Quantum Max Cut on a graph with 7 vertices and 8 edges

On 7 qubits, hᵢⱼ = (1 − SWAPᵢⱼ)/2 projects on a singlet. Bound the top eigenvalue λ of Σ hᵢⱼ over the 8 edges 1–2, 2–3, 3–4, 3–5, 3–6, 3–7, 4–5, 6–7.

Bounds are rounded outwards (lower ones down, upper ones up). Percentages come from the printed bounds, and the share of λ that the matching achieves is rounded down.

Any state's score bounds λ from below. A maximum cut, {1,3,5,7} | {2,4,6}, misses 3–5, 3–7, and scores 6/2 as a product state. Singlets on the matching 2–3, 4–5, 6–7 leave 1/4 on the other edges, and score 3 + 5/4 = 4.25.

From above, a star of d edges has Σh ≤ (d+1)/2, so the positive parts of 2⟨h⟩ − 1 form a fractional matching. Its dual, yᵢ + yⱼ ≥ 1 with y = 1/2 on every vertex, gives λ ≤ (8 + 3.5)/2 = 5.75.

Squares of Hermitian operators are nonnegative, and expand by h² = h and {hᵢⱼ, hᵢₖ} = (hᵢⱼ + hᵢₖ − hⱼₖ)/2. Images are under the 8 symmetries generated by (6 7), (4 5) and (4 6)(5 7).
  (3 − 2(h₁₂ + h₂₃))² = 9 − 6(h₁₂ + h₂₃) − 2h₁₃, weight 1
  (3 − 2(h₃₄ + h₃₅ + h₄₅))² = 9 − 6(h₃₄ + h₃₅ + h₄₅), weight 1, 2 images
The weighted sum is ≥ 0, with constant 9 + 2×9 = 27. Dropping non-edges, each coefficient of −h should reach 6:
  1–2: 6
  2–3: 6
  3–4, 3–5, 3–6, 3–7: 6
  4–5, 6–7: 6
So λ ≤ 27/6 = 4.5.

An eigenstate of total spin 1/2 attains this, so λ = 4.5 exactly, and the stars are 28% off. At level k of a hierarchy, a semidefinite program finds the best sum of squares of degree-k polynomials in Paulis or swaps:
  Pauli level 1 (8 moments): λ ≤ 5.7501, 28% off
  swap level 1 (31 moments): λ ≤ 4.50001, <0.001% off

Total spin 7/2 scores 0. For each lower total spin S, the top eigenvalue, and its bound from swap level 1 with ⟨hS²⟩ = S(S+1)⟨h⟩ imposed:
  S = 5/2, irrep [6,1], dimension 7 − 1 = 6: x/2 ≈ 3.026, where x³ − 9x² + 19x − 7 = 0; bound 3.026
  S = 3/2, irrep [5,2], dimension 21 − 7 = 14: x/2 ≈ 3.842, where x³ − 14x² + 54x − 42 = 0; bound 3.849
  S = 1/2, irrep [4,3], dimension 35 − 21 = 14: 4.5; bound 4.501
Only S = 1/2 has a bound reaching λ.

By the printed squares alone, the matching achieves 4.25/4.5 ≥ 94.4% of λ.